Closed-walk bounds for the Γ-matrix Kitaev model on a modulated square lattice, K = (3, 1, 2)

Spins 3/2, each with five anticommuting Hermitian matrices Γ that square to 1, sit on an infinite square lattice with a periodic pattern of couplings. Its 2D cell has eight sites (A1 to A8), and A6(0,−1) is A6 shifted by (0,−1) cells. Each cell's 16 bonds form three symmetry classes:
class 1, K₁ = 3: A1–A2, A3–A4, A5–A7, A6–A8 (making dimers)
class 2, K₂ = 1: A1–A6(0,−1), A1–A7, A2–A5(−1,0), A2–A8, A3–A6, A3–A7(0,1), A4–A5, A4–A8(1,0) (making squares)
class 3, K₃ = 2: A1–A4, A2–A3, A5–A6(1,−1), A7–A8(1,−1) (making dimers)
A site uses a different Γ for each of its bonds in H = Σ K ΓᵢΓⱼ. Bound the ground-state energy per site, e, without assuming a flux sector.

Bounds are rounded outwards (lower ones down, upper ones up), and any percentage after “over” down. Gaps come from the printed bounds.

Kitaev's mapping turns H into free Majorana fermions with conserved bond signs uᵢⱼ = −uⱼᵢ = ±1. For the best signs, e = −⟨|ε|⟩/2, averaged over the eigenvalues ε of Mᵢⱼ = iKuᵢⱼ. Row sums show |ε| ≤ 7. The moments μₙ = ⟨εⁿ⟩ count closed walks, and odd loops cancel against their reverses. Let w₁, w₂, w₃, w₄, w₅, w₆ be the mean product of iu around these loops, from −1 (π flux) to 1:
w₁: A1–A2–A3–A4, two squares a cell
w₂: A1–A4–A5–A7, four squares a cell
w₃: A1–A7–A3(0,−1)–A6(0,−1), two squares a cell
w₄: A1–A2–A3–A4–A5–A7, four hexagons a cell
w₅: A1–A4–A3–A2–A5(−1,0)–A6(0,−1), four hexagons a cell
w₆: A1–A4–A5–A7–A3(0,−1)–A6(0,−1), eight hexagons a cell
With ΣK² = 15 at A1,
  μ₂ = 15
  μ₄ = 351 + 72w₁ + 24w₂ + 2w₃
  μ₆ = 9555 + 3672w₁ + 1620w₂ + 168w₃ + 324w₄ + 144w₅ + 72w₆
  μ₈ = 283697 + 150192w₁ + 79920w₂ + 9632w₃ + 26352w₄ + 14592w₅ + 7104w₆ + 7732v
where −1 ≤ v ≤ 1 averages the 72 further loops a cell that 8 steps can trace.

Cauchy–Schwarz gives e ≥ −√μ₂/2 ≥ −1.9365. An even polynomial that touches t = |ε| from above at 3 and 5 uses more:
  17775 + 3811t² − 83t⁴ + t⁶ − 15360t = (t − 3)²(t − 5)²(79 + 16t + t²) ≥ 0.
Averaging gives 15360⟨|ε|⟩ ≤ 55362 − 2304w₁ − 372w₂ + 2w₃ + 324w₄ + 144w₅ + 72w₆, which is at most 58580, at w₁ = −1, w₂ = −1, w₃ = 1, w₄ = 1, w₅ = 1 and w₆ = 1. So e ≥ −2929/1536 > −1.9070.

For a trial sector, take u = 1 along each bond as listed, but −1 on A1–A6(0,−1), A2–A5(−1,0) and A7–A8(1,−1), repeated in every cell. Then w₁ = −1, w₂ = −1, w₃ = −1, w₄ = 1, w₅ = 1 and w₆ = 1, and this sector has μ₄ = 253 and μ₆ = 4635. Hölder's inequality gives e ≤ −√(μ₂³/μ₄)/2 ≤ −1.8261, and polynomials under |ε| of degree 8, 12 and 60 give −1.8947, −1.9022 and −1.9034. An uncertified band sum is −1.9034.

Any even polynomial above |ε| on [0, 7] bounds e from below once every loop is given its worst flux. A linear program picks one of each degree, and Sturm's theorem checks it. The last two columns describe the uncertified optimum, and like the gap they use the loop relations.
degree | loop types | e ≥ | with loop relations | relative gap to −1.9034 | touches at t | w₁, w₂, w₃, w₄
2 | 0 | −1.9365 | −1.9365 | 1.7% | 3.9 | –
4 | 3 | −1.9209 | −1.9209 | 0.92% | 3.8, 7.0 | −1, −1, −1
6 | 6 | −1.9057 | −1.9052 | 0.095% | 3.1, 4.5 | −1, −1, −1, 1
8 | 18 | −1.9057 | −1.9046 | 0.063% | 3.1, 4.5, 7.0 | −1, −1, −1, 1
10 | 67 | −1.9057 | −1.9036 | 0.011% | 2.7, 3.9, 4.8 | −1, −1, −1, 1
12 | 296 | −1.9057 | −1.9036 | 0.011% | 2.7, 3.8, 4.7, 7.0 | −1, −1, −1, 1
Loops of types 2 and 3 merge into one of type 6, whose sign is their product. That relation requires −w₂ + w₃ + w₆ ≤ 1. Without the relations, the optimum at degree 6 has w₂ = −1, w₃ = 0.58 and w₆ = 1, which makes the left side 2.58.

The best lower bound is the table's entry for degree 10 with loop relations, from a separate polynomial that isn't printed. So −1.9036 ≤ e ≤ −1.9034. At degree 12 with the loop relations, w₁ ≥ −0.99 would force e ≥ −1.9025, so over 99% of those squares have π flux; and w₂ ≥ −0.98 would force e ≥ −1.9030, so over 99% of those squares have π flux; and w₃ ≥ −0.8 would force e ≥ −1.9033, so over 90% of those squares have π flux. Only w₁, w₂ and w₃ were tested in this way.